Raising a lower bound a few operators at a time: 5 electrons in 4 orbitals of NCl⁻ at 1.70 Å

NCl⁻, with its nuclei 1.70 Å apart along z. We keep 5 electrons in 4 atom-centred combinations of ROHF/cc-pVDZ orbitals of the doublet, and freeze the other 20. They are 1 = sp(N→Cl), 2 = sp(Cl→N), 3 = px(N), 4 = py(N).

Let a_p and b_p remove an up and a down electron from orbital p, and E_pq = a_p†a_q + b_p†b_q. Then H = Σ h_pq E_pq + ½ Σ (pq|rs) (E_pq E_rs − δ_qr E_ps) is defined by these rounded integrals, with h_pq = h_qp and (pq|rs) = (qp|rs) = (rs|pq). Any others are set to zero. That can drop small repulsion integrals, apart from their mean field, which we add to h. With that and the rounding, this H is only a model of the active space. Energies are in millihartree.
h11 = −2480, h22 = −1883, h33 = −2166, h44 = −2139, h12 = −363
(11|11) = 834, (11|22) = 429, (11|33) = 642, (11|44) = 637, (22|22) = 649, (22|33) = 349, (22|44) = 352, (33|33) = 642, (33|44) = 573, (44|44) = 632
(12|12) = 16, (13|13) = 46, (14|14) = 44, (23|23) = 5, (24|24) = 2, (34|34) = 31
(11|12) = 7, (22|12) = 34, (33|12) = −3, (44|12) = −5
(13|23) = 3

E₀ is the lowest energy of this finite-basis H for 5 electrons with total spin 1/2. ⟨H⟩ is linear in the moments γ_pq = ⟨E_pq⟩ and Γ(pq|rs) = ⟨E_pq E_rs⟩ − δ_qr γ_ps, the spin-free one- and two-electron reduced density matrices (RDMs). As H is real, we can take the state to be real, with γ_pq = γ_qp and Γ(pq|rs) = Γ(rs|pq) = Γ(qp|sr). Minimizing ⟨H⟩ over all values of the moments that meet a chosen set of necessary conditions is a semidefinite program, and gives a lower bound (the variational 2-RDM method, or bootstrap).

Our operators are the excitations E_pq, the triplet excitations M_pq = √6 b_p†a_q, the singlet pairs S_pq = b_q a_p + b_p a_q, the triplet pairs T_pq = √6 a_q a_p, the hole pairs S† and T†, and c_p = √2 a_p and c†. The square roots only clear fractions. Averaging a state over all directions of its spin leaves γ and Γ unchanged, so we always do so, for trial states too. Then γ and Γ determine the averages of our operators' products. Normal ordering gives
⟨E_pq†E_rs⟩ = δ_pr γ_qs + Γ(qp|rs)
⟨M_pq†M_rs⟩ = 3δ_pr γ_qs − Γ(qp|rs) − 2Γ(qs|rp)
⟨S_pq†S_rs⟩ = Γ(pr|qs) + Γ(ps|qr)
⟨T_pq†T_rs⟩ = Γ(pr|qs) − Γ(ps|qr)
For holes, add 2δ_pq w_rs + 2δ_rs w_pq − δ_ps w_rq − δ_rq w_ps to each Γ(pq|rs), where w = δ − γ.

The N-representability conditions that we impose are:
- Sum rules, two for the number of electrons and one for the total spin: R = Σ γ_pp − 5, R_pq = Σ_r Γ(pq|rr) − 4γ_pq and V = Σ Γ(pq|qp) + 4 are zero.
- Box bounds: 0 ≤ γ_pp ≤ 2, 0 ≤ Γ(pp|qq) ≤ 4, and any other γ is within ±1 and Γ within ±2.
- ⟨A†A⟩ ≥ 0 for each single operator A above.
- The square O†O has ⟨O†O⟩ ≥ 0 for every real combination O of the operators in a chosen basis, so that their moment matrix ⟨A†B⟩ is positive semidefinite. It has a block for each type of operator, and the constant 1 counts as type E. Complete blocks give the P (S, T), Q (S†, T†) and G (E, M) conditions.

This H is small enough to diagonalize, so we do that first. To make a trial state, we take the main kets of the exact lowest state, and optimize and round their amplitudes. This trial state, which we don't normalize, gives an upper bound. In its kets, pq creates the singlet pair a_p†b_q† + a_q†b_p†, pp creates a_p†b_p†, and a lone p creates a_p†.
ψ = 100|22 33 4⟩ + 91|12 33 4⟩ + 53|11 33 4⟩ − 7|11 22 4⟩ + 6|14 33 2⟩
Its energy is U ≈ −6345.089, and its correlation energy, counted from the determinant of its most occupied natural orbitals, is 15.0. The orbitals hold 0.75, 1.25, 2.00 and 1.00 electrons. By the gap we mean U minus the lower bound, and by a gain or loss a rise or fall of the lower bound. We also solve with complete blocks beforehand, and use that bound and E₀ to judge our progress and decide when to stop.

We start with these operators in the basis:
Complete blocks: E, M
The bound is then −6363.00.

At each step we look for single operators or small groups that would rule out the current minimizer, and shortlist them, mainly by cheap estimates that use ψ. We try each candidate by solving again, and keep the one that raises the bound most per operator. Those that we show or work through are picked afterwards: the winner, and a sample that favours large gains and violations. Choices are made before rounding, and ties or very near ties are broken arbitrarily. Gains, losses and computed bounds follow from the rounded gaps, so a very small gain or loss shows as zero. Moments, matrix entries, weights and other diagnostics are each rounded from unrounded values, so they can disagree in the last digits, or show as zero when small. Numbers are computed in floating point unless they are called proved. Proved bounds are rounded outwards, and the windows between them come from the printed numbers, as do percentages. By the minimizer we mean the optimal moments, taken near their analytic centre if they aren't unique.

The dual solution is a certificate: it writes ⟨H⟩ as the bound plus nonnegative terms, such as weighted squares. A term's slack is its value in ψ, so the slacks add up to the gap and show where the bound, or ψ, falls short. In a tight certificate, an operator's square can therefore have a large weight only if the operator nearly annihilates ψ. A certificate's split into squares isn't unique, so squares that we quote in different places can come from different splits.

Step 1. The gap is 17.91. We try 13 candidates, and show 6.
Slack in each block or other part of the certificate, leaving out any that rounds to zero: single operators 0.5, E 12.6, M 4.8.
Terms with most slack, taking at most one from each block: the square of E34 + 0.58 E43 with weight 24 has 8.0.
(a) The minimizer has Γ(33|33) = 1.47 (2.00 in ψ). For A = S33† and B = S12†,
⟨A†A⟩ = 4 − 4γ33 + 2Γ(33|33) = 0
⟨A†B⟩ = 2Γ(13|23) = 0.16, ⟨B†B⟩ = 2 − γ11 − γ22 + Γ(11|22) + Γ(12|21) = 1.13
So O = A − 0.1B has ⟨O†O⟩ = −0.021, against 0.0005 in ψ.
Adding S12† and S33† gains 0.30.
(b) The minimizer has γ44 = 1.241 (1.00 in ψ), γ22 = 1.26, Γ(22|22) = 0.68, Γ(24|24) = −0.108 and Γ(44|44) = 0.483. For O = S44† + 0.5 S22†,
⟨O†O⟩ = [4 − 4γ44 + 2Γ(44|44)] + 0.25[4 − 4γ22 + 2Γ(22|22)] + 2Γ(24|24) = 0.002 + 0.080 − 0.216 = −0.134, against 0.10 in ψ.
Adding S22† and S44† gains 1.40.
(c) The minimizer has Γ(34|34) = −0.44 (0.00 in ψ; coefficient 31 in ⟨H⟩) and Γ(33|33) = 1.47 (2.00 in ψ). For A = S33† and B = S44†,
⟨A†A⟩ = 4 − 4γ33 + 2Γ(33|33) = 0
⟨A†B⟩ = 2Γ(34|34) = −0.87, ⟨B†B⟩ = 4 − 4γ44 + 2Γ(44|44) = 0
So O = A + B has ⟨O†O⟩ = −1.7, against 0.01 in ψ.
Adding S33† and S44† gains 9.64.
Gains from other candidates: S11, S12 and S44 → 0.22; S11† and S44† → 0.91; S12† and S22† → 2.63.
We keep S33† and S44†. Since S33† puts an electron into the nearly full px(N), it nearly annihilates ψ, and its square averages to only 0.0069 there. The new certificate has S33† in the square of S44† + 0.65 S33†, with weight 12, and its cross terms with S33† supply all of the coefficient 31 of Γ(34|34) in ⟨H⟩.

Step 2. The gap is 8.27. We try 10 candidates, and show 7.
Terms with most slack: the square of M41 − 0.87 M42 + 0.49 M24 + 0.17 M14 with weight 11 has 1.5; the square of E22 + 0.45 E12 − 0.35 E21 − 0.94 + … with weight 208 has 1.5.
(a) The minimizer has Γ(24|24) = −0.09 (0.00 in ψ; coefficient 2 in ⟨H⟩) and Γ(14|14) = −0.11 (0.00 in ψ; coefficient 44 in ⟨H⟩). For A = S44†, B = S12†, C = S22† and D = S11†,
⟨A†A⟩ = 4 − 4γ44 + 2Γ(44|44) = 0
⟨A†B⟩ = 2Γ(14|24) = 0.02, ⟨B†B⟩ = 2 − γ11 − γ22 + Γ(11|22) + Γ(12|21) = 1.12
⟨A†C⟩ = 2Γ(24|24) = −0.19, ⟨B†C⟩ = −2γ12 + 2Γ(12|22) = −0.64, ⟨C†C⟩ = 4 − 4γ22 + 2Γ(22|22) = 0.33
⟨A†D⟩ = 2Γ(14|14) = −0.22, ⟨B†D⟩ = −2γ12 + 2Γ(11|12) = −1.24, ⟨C†D⟩ = 2Γ(12|12) = 0.68, ⟨D†D⟩ = 4 − 4γ11 + 2Γ(11|11) = 1.34
So O = A + 0.7B + 0.7C + 0.4D has ⟨O†O⟩ = −0.43, against 0.034 in ψ.
Adding S11†, S12† and S22† gains 5.61, and separately they gain 2.74, 0.98 and 3.28.
(b) The minimizer has Γ(24|24) = −0.09 (0.00 in ψ; coefficient 2 in ⟨H⟩) and γ44 = 1.012 (1.000 in ψ). For A = S44† and B = S22†,
⟨A†A⟩ = 4 − 4γ44 + 2Γ(44|44) = 0
⟨A†B⟩ = 2Γ(24|24) = −0.19, ⟨B†B⟩ = 4 − 4γ22 + 2Γ(22|22) = 0.33
So O = A + 0.4B has ⟨O†O⟩ = −0.10, against 0.063 in ψ.
Adding S22† gains 3.28.
Gains from other candidates: S11, S12 and S44 → 1.19; S11 and S44 → 0.11; S11† → 2.74; S11† and S12† → 4.37; S12† → 0.98.
We keep S22†, which puts a singlet pair into sp(Cl→N).

In tables, O combines the new operators, and perhaps some already in the basis, so that its square has a negative average at the minimizer.

Step 3. The gap is 4.99. We try 9 candidates, and show 6.
Slack by part: single operators 0.5, E 2.8, M 1.1, S† 0.6.
Terms with most slack: the square of E41 + 0.68 E14 − 0.64 E42 + 0.57 E24 with weight 35 has 1.3; the square of S33† + 0.46 S44† + 0.36 S22† with weight 32 has 0.7; the square of M41 − 0.81 M42 + 0.37 M24 + 0.11 M14 with weight 5.7 has 0.6.
The off-diagonal moments that lower the minimizer's energy most, relative to ψ, are Γ(14|14) = −0.06 (0.00 in ψ; coefficient 44 in ⟨H⟩), Γ(13|13) = −0.10 (−0.05 in ψ; coefficient 46 in ⟨H⟩), Γ(14|41) = −0.457 (−0.428 in ψ; coefficient 44 in ⟨H⟩) and Γ(12|22) = 0.613 (0.620 in ψ; coefficient 68 in ⟨H⟩).
The minimizer has Γ(14|14) = −0.058 (0.00 in ψ; coefficient 44 in ⟨H⟩), Γ(14|24) = 0.05 (0.00 in ψ; coefficient 0 in ⟨H⟩), Γ(11|11) = 0.20, Γ(11|12) = 0.32, Γ(11|22) = 0.58, Γ(12|21) = 0.54 and Γ(44|44) = 0.00. For O = S44 + 0.8 S11 − 0.5 S12,
⟨O†O⟩ = 2Γ(44|44) + 1.28Γ(11|11) + 0.25[Γ(11|22) + Γ(12|21)] + 3.2Γ(14|14) − 2Γ(14|24) − 1.6Γ(11|12) = 0.00 + 0.26 + 0.28 − 0.19 − 0.10 − 0.51 = −0.26, against 0.006 in ψ.
Adding S11, S12 and S44 gains 0.69.
Other candidates:
add | O | ⟨O†O⟩ | in ψ | gain
S12, S22, S44 | S44 − 0.7 S12 + 0.6 S22 | −0.19 | 0.005 | 0.64
S11† | S22† − S33† − 0.7 S11† | −0.044 | 0.014 | 1.33
S11†, S12† | S33† + 0.9 S11† + 0.8 S12† | −0.10 | 0.022 | 2.33
S12† | S22† + 0.6 S12† | −0.025 | <0.0001 | 1.41
T13†, T23† | T13† − 0.7 T23† | −0.027 | 0 | 0.04
We keep S12†, which puts a singlet pair into sp(N→Cl) and sp(Cl→N). The operator S12† + 1.3 S22† puts an electron into the bonding combination of sp(N→Cl) and sp(Cl→N), φ1 + 1.3φ2 (where φ_p is orbital p), which already holds 1.98 electrons. So its square averages to only 0.051 in ψ, against 1.1 for S12† alone. The new certificate has S12† in the square of S22† + 0.57 S12† + 0.05 S33† + …, with weight 147, and its cross terms with S12† supply −337 of the coefficient −726 of γ12 in ⟨H⟩.

Step 4. The gap is 3.58. We try 4 candidates.
Slack by part: single operators 0.45, E 1.38, M 1.46, S† 0.29.
Off the diagonal, the energy is lowered most by Γ(14|41) = −0.47 (−0.43 in ψ; coefficient 44 in ⟨H⟩), Γ(14|14) = −0.033 (0.000 in ψ; coefficient 44 in ⟨H⟩), Γ(13|13) = −0.076 (−0.049 in ψ; coefficient 46 in ⟨H⟩) and Γ(12|12) = 0.359 (0.373 in ψ; coefficient 16 in ⟨H⟩).
As a check, we then solve for each operator not yet in block S†, with these gains: S11† → 0.92; S13† → 0.00; S14† → 0.00; S23† → 0.00; S24† → 0.00; S34† → 0.00.
The best of these is also the best of our candidates. We keep S11†, which puts a singlet pair into sp(N→Cl). The operator S11† + 1.3 S12† puts an electron into the bonding combination of sp(N→Cl) and sp(Cl→N), φ1 + 1.3φ2, which already holds 1.98 electrons. So its square averages to only 0.029 in ψ, against 1.4 for S11† alone. The new certificate has S11† in the square of S11† + 0.7 S12† − 0.69 S22† + 0.13 S33† + …, with weight 100, and its cross terms with S11† supply −281 of the coefficient −726 of γ12 in ⟨H⟩.

Step 5. The gap is 2.664. We try 5 candidates, and show 2.
Slack by part: single operators 0.32, E 1.18, M 0.71, S† 0.45.
(a) The minimizer has Γ(14|24) = 0.043 (0.00 in ψ; coefficient 0 in ⟨H⟩), Γ(24|24) = −0.025 (0.000 in ψ; coefficient 2 in ⟨H⟩), Γ(11|22) = 0.56, Γ(12|21) = 0.55, Γ(12|22) = 0.621, Γ(22|22) = 0.70 and Γ(44|44) = 0.035. For O = S12 − S44 − 0.9 S22,
⟨O†O⟩ = [Γ(11|22) + Γ(12|21)] + 2Γ(44|44) + 1.62Γ(22|22) − 4Γ(14|24) − 3.6Γ(12|22) + 3.6Γ(24|24) = 1.110 + 0.070 + 1.134 − 0.172 − 2.236 − 0.090 = −0.184, against 0.010 in ψ.
Adding S12, S22 and S44 gains 0.660.
(b) The minimizer has Γ(14|14) = −0.048 (0.00 in ψ; coefficient 44 in ⟨H⟩), Γ(11|11) = 0.19 and Γ(11|12) = 0.324. For O = S11 + 0.9 S44 − 0.6 S12,
⟨O†O⟩ = 2Γ(11|11) + 1.62Γ(44|44) + 0.36[Γ(11|22) + Γ(12|21)] + 3.6Γ(14|14) − 2.4Γ(11|12) − 2.16Γ(14|24) = 0.38 + 0.06 + 0.40 − 0.17 − 0.78 − 0.09 = −0.20, against 0.008 in ψ.
Adding S11, S12 and S44 gains 0.710.
We keep S11, S12 and S44. The operator S12 − 1.3 S11 takes an electron from the antibonding combination of sp(Cl→N) and sp(N→Cl), φ2 − 1.3φ1, which holds only 0.02 electrons. So its square averages to only 0.066 in ψ, against 1.1 for S12 alone. The new certificate has S12 in the square of S11 − 0.6 S12 + 0.41 S44, with weight 13.

Step 6. The gap is 1.954. We try 3 candidates.
Slack by part: single operators 0.51, E 0.54, M 0.37, S 0.10, S† 0.43.
Terms with most slack: the square of S33† + 0.42 S44† + 0.35 S22† + 0.28 S12† + … with weight 42 has 0.43; the square of E41 − 0.65 E42 + 0.58 E24 + 0.56 E14 with weight 17 has 0.31; the square of T34† with weight 45 has 0.23.
add | O | ⟨O†O⟩ | in ψ | gain
S22 | S12 − 0.8 S11 − 0.5 S44 − 0.48 S22 | −0.0063 | 0.010 | 0.056
S33 | S11 − 0.6 S12 + 0.3 S44 + 0.1 S33 | −0.021 | 0.018 | 0.531
S14†, S24† | S24† + 0.9 S14† | −0.020 | 0.013 | 0.151
We keep S33, which takes a singlet pair from px(N).

With 9 operators added, the bound is −6346.512 and the gap is 1.423. We stop here, because little is left to gain in this way.

Gains from completing one block: S → 0.164; S† → 0.041; T → 0.000; T† → 0.000.
Completing every block, which gives all of P, Q and G, would leave a gap of 1.251. Adding the T1 and T2 conditions as well, ⟨O†O + OO†⟩ ≥ 0 for every cubic O, would leave 0.026.

To see which of the first 5 choices still matter, we take each out of the final basis in turn:
operators | gain when added | loss if removed now
S33†, S44† | 9.64 | 10.97
S22† | 3.28 | 1.462
S12† | 1.41 | 0.937
S11† | 0.92 | 1.185
S11, S12, S44 | 0.710 | 1.241

Call an orbital full if it holds over 1.5 electrons in ψ, empty if under 0.5, and otherwise half-full. This is what the bound loses when a whole class of operators is taken out of the basis, leaving aside the constant and any linear operators:
block | takes electrons from | puts them into | operators | loss
E | half-full | half-full | 9 | 0.013
E | full | half-full | 3 | 0.075
E | half-full | full | 3 | 0.075
E | full | full | 1 | 0.000
M | half-full | half-full | 9 | 15.45
M | full | half-full | 3 | 0.041
M | half-full | full | 3 | 0.041
M | full | full | 1 | 0.168
S | half-full, half-full | – | 3 | 1.241
S | full, full | – | 1 | 0.531
S† | – | half-full, half-full | 4 | 13.11
S† | – | full, full | 1 | 10.12

For a proof in whole numbers, we take the conditions that we chose, and leave out operators or split blocks wherever that loses little. We then search for whole numbers near their sum-of-squares certificate for 20⟨H⟩, by lattice reduction and simulated annealing, having found nothing good enough for 10⟨H⟩. Each Gram matrix Z below is given by its lower triangle. It is positive semidefinite, since in Gaussian elimination every pivot is positive, and so Σ Z_AB ⟨A†B⟩ ≥ 0.

E32: 253
E31: −95 122
E23: −40 −14 34
E13: −48 0 27 23
Pivots: 253, 86, 18, 0.18

M11: 1476
M21: 1073 1233
M12: −1289 −956 1135
M22: −616 −734 560 450
M33: −115 −178 106 109 42
M44: −138 −122 122 72 15 14
Pivots: 1476, 453, 8.5, 0.18, 11, 0.009

M32: 59
M23: 28 20
M13: 24 16 13
Pivots: 59, 6.7, 0.07

S11: 1353
S12: −823 501
S44: 138 −83 23
S33: 89 −54 9 6
Pivots: 1353, 0.39, 6.6, 0.07

S22†: 2798
S11†: −1354 1269
S12†: 129 619 769
S33†: 87 141 151 547
S44†: 10 82 83 146 524
Pivots: 2798, 614, 6.5, 3.8, 482

Single squares, with |O|² = O†O: 731|S34†|² + 379|T34†|² + 1374|T12†|²
Sum rules: −18442 R + 7360 R11 − 200 R12 + 2080 R22 + 5276 R33 + 5104 R44 + 164 V
Subtract the averages of all these from 20⟨H⟩. For example, these coefficients of 20⟨H⟩ split as follows:
γ12: −14520 = −190 (E) − 12138 (M) − 2992 (S†) + 800 (sum rules)
Γ(12|22): 1360 = 1044 (M) + 516 (S†) − 200 (sum rules)
Γ(13|31): 920 = 145 (E) + 447 (M) + 328 (sum rules)
Γ(14|41): 880 = 552 (M) + 328 (sum rules)
Γ(34|43): 620 = −60 (M) + 352 (single squares) + 328 (sum rules)
Every moment cancels, and the remainder is −126936.
So E₀ ≥ −126936/20. The computed bound was −6346.512, so this shorter proof gives up 0.288.

With the trial state, we have proved −6346.800 ≤ E₀ ≤ −6345.088, a window of 1.712, or 11% of ψ's correlation energy. Our earlier diagonalization gave E₀ ≈ −6345.112, so the lower bound is off by 1.688 and the upper by 0.024.